Sturmian bounds for Li₂H₄⁹⁺ as a piece of the triangular lattice

Nuclei 1–6, of charges 3, 1, 1, 1, 1, 3, are fixed in the xy plane at (0,1), (1,0), (3,0), (4,1), (6,1) and (7,0), with x in units of 0.3 and y in units of 0.3√3. An electron in ℝ³, at distances r₁, …, r₆ from them, has H = −½Δ − 3/r₁ − 1/r₂ − 1/r₃ − 1/r₄ − 1/r₅ − 3/r₆ in atomic units. We enclose its ground energy E.

Bounds are rounded outwards (lower ones down, upper ones up), and the ratios Mv/v up for E's lower bound and down for its upper one. Gaps and percentages of −E come from the printed bounds.

The point group C₂h makes the sites within {1,6}, {2,5} and {3,4} equivalent. The table gives the distances Rᵢⱼ, the potential of the other charges Zⱼ, and ⟨H⟩ (rounded up) in each nucleus's own 1s orbital. Distances, overlaps and matrices are shown rounded, but used unrounded.
site | to 1 | to 2 | to 3 | to 4 | to 5 | to 6 | Σ Zⱼ/Rᵢⱼ | 1s energy
1 | 0 | 0.6 | 1.04 | 1.2 | 1.8 | 2.16 | 5.40 | −9.76
2 | 0.6 | 0 | 0.6 | 1.04 | 1.59 | 1.8 | 9.93 | −6.77
3 | 1.04 | 0.6 | 0 | 0.6 | 1.04 | 1.2 | 9.68 | −7.09
Site 1 gives E ≤ −9.76, and merging all 10 units of charge gives E ≥ −50.

In the inner product of −½Δ + k²/2, k/rᵢ = Σₙ Pᵢₙ/n, where Pᵢₙ projects on the n² Sturmians of shell n about site i (hydrogen orbitals, all with exponent k). So H ≥ −k²/2 exactly when K = Σ ZᵢPᵢₙ/n is at most k (Birman–Schwinger). Past shell N, replacing 1/n by 1/(N+1) raises K and gives a lower bound on E, while replacing it by 0 gives an upper bound. As Σₙ Pᵢₙ = 1, either leaves a finite matrix.

For N = 1, K ≤ 5 + ½Σ ZᵢPᵢ₁, and that sum's nonzero eigenvalues are those of Mᵢⱼ = S(Rᵢⱼ)Zⱼ, with the overlap S(R) = (1+kR)e^(−kR). For a positive v, the top one lies between the least and greatest (Mv)ᵢ/vᵢ (Collatz–Wielandt). At k = 6.6, S(0.6) = 0.095, S(1.04) = 0.0083, S(1.2) = 0.0032 and the rest are under 0.0005. Here are M, with its columns summed over equivalent sites, and a v:
M | 1,6 | 2,5 | 3,4 | v | Mv/v
1 | 3.000 | 0.095 | 0.011 | 1 | 3.107
2 | 0.284 | 1.000 | 0.103 | 1 | 1.388
3 | 0.034 | 0.103 | 1.095 | 1 | 1.232
So K ≤ 5 + 3.107/2 ≤ 6.6, and E ≥ −21.78.
For the upper bound, K ≥ Σ ZᵢPᵢ₁. At k = 3.35, S(0.6) = 0.403, S(1.04) = 0.138, S(1.2) = 0.090, S(1.59) = 0.031, S(1.8) = 0.017 and S(2.16) = 0.0059. Here are M, with its columns summed over equivalent sites, and a v:
M | 1,6 | 2,5 | 3,4 | v | Mv/v
1 | 3.018 | 0.420 | 0.228 | 5 | 3.360
2 | 1.261 | 1.031 | 0.541 | 3 | 3.492
3 | 0.684 | 0.541 | 1.403 | 2 | 3.924
So K reaches 3.360 ≥ 3.35, and E ≤ −5.61125.

More shells, with k tuned, give these bounds in interval arithmetic. Only functions invariant under C₂h are needed, as the ground state is positive.
N | functions | tail 10/(N+1) | lower | upper | gap/(−E) | time
1 | 3 | 5 | −21.2 | −5.7 | 148% | 40 ms
2 | 12 | 10/3 | −14.7 | −7.3 | 71% | 30 ms
3 | 30 | 5/2 | −12.3 | −8.6 | 35% | 30 ms
4 | 60 | 2 | −11.4 | −9.4 | 19% | 40 ms
6 | 168 | 10/7 | −10.72 | −10.14 | 5.5% | 90 ms
8 | 360 | 10/9 | −10.59 | −10.34 | 2.4% | 0.2 s
12 | 1092 | 10/13 | −10.526 | −10.446 | 0.76% | 2.1 s
14 | 1680 | 2/3 | −10.516 | −10.463 | 0.51% | 5.8 s
From N = 8 to 14 the gap falls like N^−2.8. The upper bound passes site 1's −9.76 by N = 6. An uncertified Ritz calculation in 312 Gaussians gives −10.495.

A cut only misprices the weight beyond it. Here, uncertified, are the N = 14 trial state's weights ⟨Pᵢₙ⟩ in percent, the Gaussians' ⟨1/rᵢ⟩ = −∂E/∂Zᵢ, and the same derivative of the N = 2 lower bound.
site | n=1 | 2 | 3 | 4 | 5 | n>5 | ⟨1/rᵢ⟩ | at N=2
1 | 30.1 | 13.3 | 9.9 | 9.8 | 10.6 | 26.3 | 1.50 | 3.38
2 | 16.1 | 26.0 | 15.1 | 13.2 | 11.0 | 18.6 | 1.28 | 1.93
3 | 14.7 | 25.4 | 26.8 | 17.0 | 6.0 | 10.1 | 1.30 | 1.74
So ⟨−½Δ⟩ ≈ −10.50 + 6×1.50 + 2×1.28 + 2×1.30 ≈ 3.7. Cutting only some sites from 8 shells to 2 drops the lower bound from −10.59 to −12.48 for {1,6} (18% of −E), −11.12 for {2,5} (5.1%) and −11.04 for {3,4} (4.3%).

Changing the charge of {3,4}, at N = 8:
charge | E
0.25 | [−8.88, −8.54]
0.5 | [−9.42, −9.10]
0.75 | [−9.98, −9.69]
1 | [−10.59, −10.34]
1.25 | [−11.27, −11.05]
1.5 | [−12.02, −11.85]
E is concave in it, with slope −2⟨1/r₃⟩. So the chords from 1 to 0.25 and 1.5 prove 0.97 ≤ ⟨1/r₃⟩ ≤ 1.68.